A Delsarte–Yudin test of an eigenspace embedding of the Grassmann graph of 2-dimensional subspaces of GF(2)⁴ as a ground state of exp(−2r)/r on S¹⁹

N = 35 classical particles lie on the unit sphere in ℝ²⁰, and r is the chord between two. The energy E sums exp(−2r)/r over all 595 pairs, and E₀ is its minimum. The candidate is the vertices of the Grassmann graph of 2-dimensional subspaces of GF(2)⁴, which is distance-regular with intersection array {18, 8; 1, 9}, projected on the eigenspace −3 of its adjacency matrix and normalized.

Bounds are rounded outwards (lower ones down, upper ones up). Unlike other decimals, differences from a bound (also as percentages) use its printed value.

A vertex has 18, 16 others at graph distances 1, 2. The eigenvalue equation for the inner products t_i at distance i reads 18t₁ = −3, 1 + 9t₁ + 8t₂ = −3t₁, so they are −1/6, 1/8. Their squares sum to 7/4 over all vertices, which confirms the dimension 35/(7/4) = 20.

Write exp(−2r)/r as f(t), with t = x·y = 1 − r²/2. The zonal polynomials of S¹⁹ are P₁ = t, P₂ = (20t² − 1)/19, P₃ = (22t³ − 3t)/19, … Decimals are calculated from unrounded values, and then rounded.
t | partners n | f | P₂ | P₃
−1/6 | 18 | 0.030848 | −4/171 | 43/2052
1/8 | 16 | 0.053635 | −11/304 | −85/4864
So E/N = ½ Σ n f = 0.70671. The candidate's structure factors S_k = 1 + Σ n P_k are S₁ = 0, S₂ = 0, S₃ = 1001/912, so it's a 2-design. Any configuration's S_k are sums of squares, and for h = Σ c_k P_k,
2E/N = 35c₀ − h(1) + Σ n (f − h) + Σ_(k≥1) c_k S_k.
A bound needs h ≤ f and c₁, c₂, … ≥ 0.

Interpolating f at its own −1/6, −1/6, 1/8, 1/8 gives Newton coefficients 0.030848, 0.053609, 0.084063, 0.10686, and h = 0.047063 + 0.094718 P₁ + 0.10101 P₂ + 0.09229 P₃. It proves E₀/N ≥ 0.6560, and misses the candidate by (c₃S₃)/2 ≈ 0.051.

In an ideal 2-design, the 34 partners would have Σt = −1, Σt² = 3/4. Radau quadrature puts them at −1 and the root of 132t + 1, that is at −1, −0.0076, with weights 0.75, 33.25. Let h touch f nearby. The divided differences of f at −1, 0, 0 are
order 0: 0.0091578, 0.041794, 0.041794
order 1: 0.032636, 0.080003
order 2: 0.047367
Newton's products expand as
t + 1 = 1 + P₁
(t + 1)t = 1/20 + P₁ + (19/20) P₂
So h = 0.044162 + 0.080003 P₁ + 0.044998 P₂. The slack f − h = (t + 1)t² f⁽³⁾(ξ)/6 is nonnegative, like every derivative of f. Hence E₀/N ≥ (35c₀ − h(1))/2 ≈ (35 × 0.044162 − 0.16916)/2, and
0.6882 ≤ E₀/N ≤ 0.7068.

These bounds differ by 0.0186, which is 17% of the 0.107 saved over random positions. Of the slack, 52.3% comes from t = −1/6 and 47.7% from t = 1/8. The candidate is not a ground state: numerical descent reaches a verified E/N ≤ 0.6909, which is below the candidate's E/N by 0.0158, or 85% of the gap. So 0.6882 ≤ E₀/N ≤ 0.6909.

Lower degrees give 0.671 (degree 1, contacts at −0.029).